Random springs in a harmonic two-sublattice bcc lattice: the zero-point energy

Atoms of mass 1 (A) and 3 (B) on the infinite two-sublattice bcc lattice (A sites at the corners of cubes and B sites at their centres) have one displacement x each. An A site (1/2 of all) has 8 neighbours, and a B site has 8 neighbours. A bond costs ½K(x_i − x_j)², with K = 1. Independently, with probability 3/4, each bond has its stiffness multiplied by 4.
Bound the quantum ground-state energy per atom, e, with ħ = 1.

Bounds and ranges, including those in percent, are rounded outwards (lower ends down, upper ends up). Gaps and other percentages come from the printed bounds.

Let ξ = 1 or 4 be the factor on a bond's stiffness, so that ξ_k = ⟨ξᵏ⟩ = 13/4, 49/4, 193/4, 769/4. With D the force-constant matrix in mass-weighted coordinates, e = ½ tr √D per atom. This is 1.09571 to 1.09575 if every ξ = 1, and 2.19143 to 2.19150 if every ξ = 4. It is jointly concave in the ξ's and, as a trace norm, jointly convex in their square roots. By Jensen's inequality, the uniform crystal with ξ = 13/4 gives e ≤ 1.9754, and that with ξ = 49/16 = ⟨√ξ⟩² gives e ≥ 1.9175. The latter is also the energy of two pure domains, up to rounding.

At most μ₀ = 1 mode per atom can have ω > 0. The moments μ_k = tr Dᵏ per atom are sums over closed walks on the springs. Staying on one has the weight K(1/m_i + 1/m_j), and stepping to another at the same atom ±K/m. Using one bond j times brings a factor ξ_j:
μ₁ = (16/3)ξ₁ = 52/3
μ₂ = (64/9)ξ₂ + (280/9)ξ₁² = 7483/18
μ₃ = (256/27)ξ₃ + (1120/9)ξ₁ξ₂ + (1568/9)ξ₁³ = 615203/54
μ₄ = (1024/81)ξ₄ + (17920/81)ξ₁ξ₃ + (3752/27)ξ₂² + (12208/9)ξ₁²ξ₂ + (23248/27)ξ₁⁴ ≈ 329549.9

Now 2e sums ω over the modes, and μ_k sums ω²ᵏ. By Hölder's inequality, e ≤ ½√(μ₀μ₁) ≤ 2.0817 and e ≥ ½√(μ₁³/μ₂) ≥ 1.7696. Polynomials that are nonnegative for ω ≥ 0 and have no odd power beyond ω, summed over the modes, do better:
(ω − 3)²(ω − 5)²(ω² + 16ω + 79) = ω⁶ − 83ω⁴ + 3811ω² − 15360ω + 17775 ≥ 0, so 30720e ≤ 17775μ₀ + 3811μ₁ − 83μ₂ + μ₃, or e ≤ 1.9766.
ω(ω − 4)²(ω − 5)²(101ω³ + 1818ω² + 11821ω + 29160) = 101ω⁸ − 8682ω⁶ + 291381ω⁴ − 5769200ω² + 11664000ω ≥ 0, so 23328000e ≥ 5769200μ₁ − 291381μ₂ + 8682μ₃ − 101μ₄, or e ≥ 1.9072.

Such polynomials with n double roots need the moments up to μ_2n, and the best roots are Gauss nodes. The moments are exact, from an expansion in the fluctuations of ξ with the listed number of terms.
n | μ_2n/μ_(2n−1) | terms | e ≥ | e ≤ | gap/upper bound | seconds from n − 1 to n
2 | 28.9 | 942 | 1.929 | 1.974 | 2.3% | 0.005
3 | 30.3 | 16254 | 1.9566 | 1.9680 | 0.58% | 0.04
4 | 31.3 | 272270 | 1.9608 | 1.9663 | 0.28% | 1
In all, 1.9608 ≤ e ≤ 1.9663.

The random mixture lies 2.2% to 2.6% above two pure domains. At other probabilities, with n = 3:
probability | μ₁ | μ₂ | e ≥ | e ≤ | excess over domains
0.1 | 104/15 | 3166/45 | 1.2218 | 1.2367 | 1.3% to 2.7%
0.25 | 28/3 | 2323/18 | 1.4126 | 1.4298 | 3.1% to 4.4%
0.5 | 40/3 | 2294/9 | 1.7015 | 1.7162 | 3.5% to 4.5%
0.9 | 296/15 | 23806/45 | 2.0962 | 2.1063 | 0.6% to 1.2%